Matching powers in a factorization for a sextic potential in three dimensions

(a) A particle in three dimensions has H = −∇² + V with V = 4r⁶ + 6r⁴ − 7r² (ħ²/2m = 1). E₀ is its lowest energy. Choose the factorization so as to cancel as much of V as possible. Does it give E₀ exactly?
(b) A particle in three dimensions has H = −∇² + V with V = 4r⁶ + 6r⁴ − 11r² (ħ²/2m = 1). E₀ is its lowest energy with angular momentum ℓ = 1. The rest is as in (a).

Bounds are rounded outwards (lower ones down, upper ones up). Gaps and percentages come from the rounded numbers as printed.

(a) The ground state has no node, so work among radial states. Here ∇²ψ = ψ″ + 2ψ′/r, with weight r².

For real W(r), integrating ‖ψ′ + Wψ‖² by parts gives H = A†A + U, with A = d/dr + W and U = V + div W − W², where div W = W′ + 2W/r (it is enough to treat ψ that vanish near r = 0). As A†A ≥ 0, E₀ ≥ inf U, and a number lies under U if the difference can be written with no negative term. Take W = ar³ + br, and cancel the coefficients in U of
  r⁶: 4 − a² = 0, take a = 2
  r⁴: 6 − 2ab = 6 − 4b = 0, so b = 3/2

With W = 2r³ + 3r/2,
  div W = 10r² + 9/2 and W² = 4r⁶ + 6r⁴ + 9r²/4
  U = 3r²/4 + 9/2
  U − 9/2 = 3r²/4 ≥ 0
so E₀ ≥ 9/2 = 4.5, though not with equality, as U isn't constant.

It pays to cancel less. For W = 31r³/16 + 13r/8,
  div W = 155r²/16 + 39/8 and W² = 961r⁶/256 + 403r⁴/64 + 169r²/64
  U = 63r⁶/256 − 19r⁴/64 + 3r²/64 + 39/8
  U − 29/6 = 63r⁶/256 − 19r⁴/64 + 3r²/64 + 1/24 = (63/256)r²(r² − 2/3)² + (1/32)(r² − 1)² + 1/96 ≥ 0
so E₀ ≥ 29/6 > 4.833.

Upper bound. The mean energy of any trial state is at least E₀. The state ψ = e^(−ar²/2) has ⟨rⁿ⁺²⟩/⟨rⁿ⟩ = (n + 3)/(2a), and kinetic energy 3a/2. So ⟨H⟩ = 3a/2 + 105/(2a³) + 45/(2a²) − 21/(2a), which has a minimum near a = 3.36, and a = 3 gives E₀ ≤ 9/2 + 35/18 + 5/2 − 7/2 = 49/9 < 5.445.

A more flexible state does better. Take ψ = (1 + 2r²)φ with φ = e^(−5r²/2), so that ψ′/φ = −10r³ − r. Averaging over the normalized φ², ⟨rⁿ⁺²⟩/⟨rⁿ⟩ = (n + 3)/10, so ⟨r²⟩ = 3/10, ⟨r⁴⟩ = 3/20, ⟨r⁶⟩ = 21/200, ⟨r⁸⟩ = 189/2000 and ⟨r¹⁰⟩ = 2079/20000. Then
  norm = ⟨4r⁴ + 4r² + 1⟩ = 3/5 + 6/5 + 1 = 14/5
  kinetic = ⟨100r⁶ + 20r⁴ + r²⟩ = 21/2 + 3 + 3/10 = 69/5
  potential = ⟨16r¹⁰ + 40r⁸ − 22r⁴ − 7r²⟩ = 2079/1250 + 189/50 − 33/10 − 21/10 = 27/625
and E₀ ≤ (69/5 + 27/625)/(14/5) = 618/125 = 4.944.

So 4.833 ≤ E₀ ≤ 4.944, a gap of 1.7% of the zero-point energy (6.46). Numerically (uncertified) E₀ ≈ 4.8735. On the same scale the lower bounds 4.500 and 4.833 miss it by 5.8% and 0.63%, and the upper bounds 5.445 and 4.944 by 8.8% and 1.1%.

(b) Writing ψ = rYf(r), with Y a spherical harmonic, makes f a radial function in 5 dimensions, with ∇²f = f″ + 4f′/r and weight r⁴.

For real W(r), integrating ‖f′ + Wf‖² by parts gives H = A†A + U, with A = d/dr + W and U = V + div W − W², where div W = W′ + 4W/r (it is enough to treat f that vanish near r = 0). Take W = ar³ + br, and cancel the coefficients in U of
  r⁶: 4 − a² = 0, take a = 2
  r⁴: 6 − 2ab = 6 − 4b = 0, so b = 3/2

With W = 2r³ + 3r/2,
  div W = 14r² + 15/2 and W² = 4r⁶ + 6r⁴ + 9r²/4
  U = 3r²/4 + 15/2
  U − 15/2 = 3r²/4 ≥ 0
so E₀ ≥ 15/2 = 7.5, though not with equality, as U isn't constant.

It pays to cancel less. For W = 49r³/25 + 161r/100,
  div W = 343r²/25 + 161/20 and W² = 2401r⁶/625 + 7889r⁴/1250 + 25921r²/10000
  U = 99r⁶/625 − 389r⁴/1250 + 1279r²/10000 + 161/20
  U − 401/50 = (r² − 13/12)²(99r²/625 + 63/2500) + (17/2500)(r² − 1/4)² ≥ 0
so E₀ ≥ 401/50 = 8.02.

Upper bound. The state f = e^(−ar²/2) has ⟨rⁿ⁺²⟩/⟨rⁿ⟩ = (n + 5)/(2a), and kinetic energy 5a/2. So ⟨H⟩ = 5a/2 + 315/(2a³) + 105/(2a²) − 55/(2a), which has a minimum near a = 3.73, and a = 4 gives E₀ ≤ 10 + 315/128 + 105/32 − 55/8 = 1135/128 < 8.868.

A more flexible state does better. Take f = (1 + 7r²/2)φ with φ = e^(−21r²/8), so that f′/φ = 7r/4 − 147r³/8. Averaging over the normalized φ², ⟨rⁿ⁺²⟩/⟨rⁿ⟩ = 2(n + 5)/21, so ⟨r²⟩ = 10/21, ⟨r⁴⟩ = 20/63, ⟨r⁶⟩ = 40/147, ⟨r⁸⟩ = 880/3087 and ⟨r¹⁰⟩ = 22880/64827. Then
  norm = ⟨49r⁴/4 + 7r² + 1⟩ = 35/9 + 10/3 + 1 = 74/9
  kinetic = ⟨21609r⁶/64 − 1029r⁴/16 + 49r²/16⟩ = 735/8 − 245/12 + 35/24 = 875/12
  potential = ⟨49r¹⁰ + 203r⁸/2 − 355r⁶/4 − 71r⁴ − 11r²⟩ = 22880/1323 + 12760/441 − 3550/147 − 1420/63 − 110/21 = −7540/1323
and E₀ ≤ (875/12 − 7540/1323)/(74/9) < 8.176.

So 8.020 ≤ E₀ ≤ 8.176, a gap of 1.3% of the height above the bottom of the well (11.6). Numerically (uncertified) E₀ ≈ 8.0509. On the same scale the lower bounds 7.500 and 8.020 miss it by 4.7% and 0.27%, and the upper bounds 8.868 and 8.176 by 7.0% and 1.1%.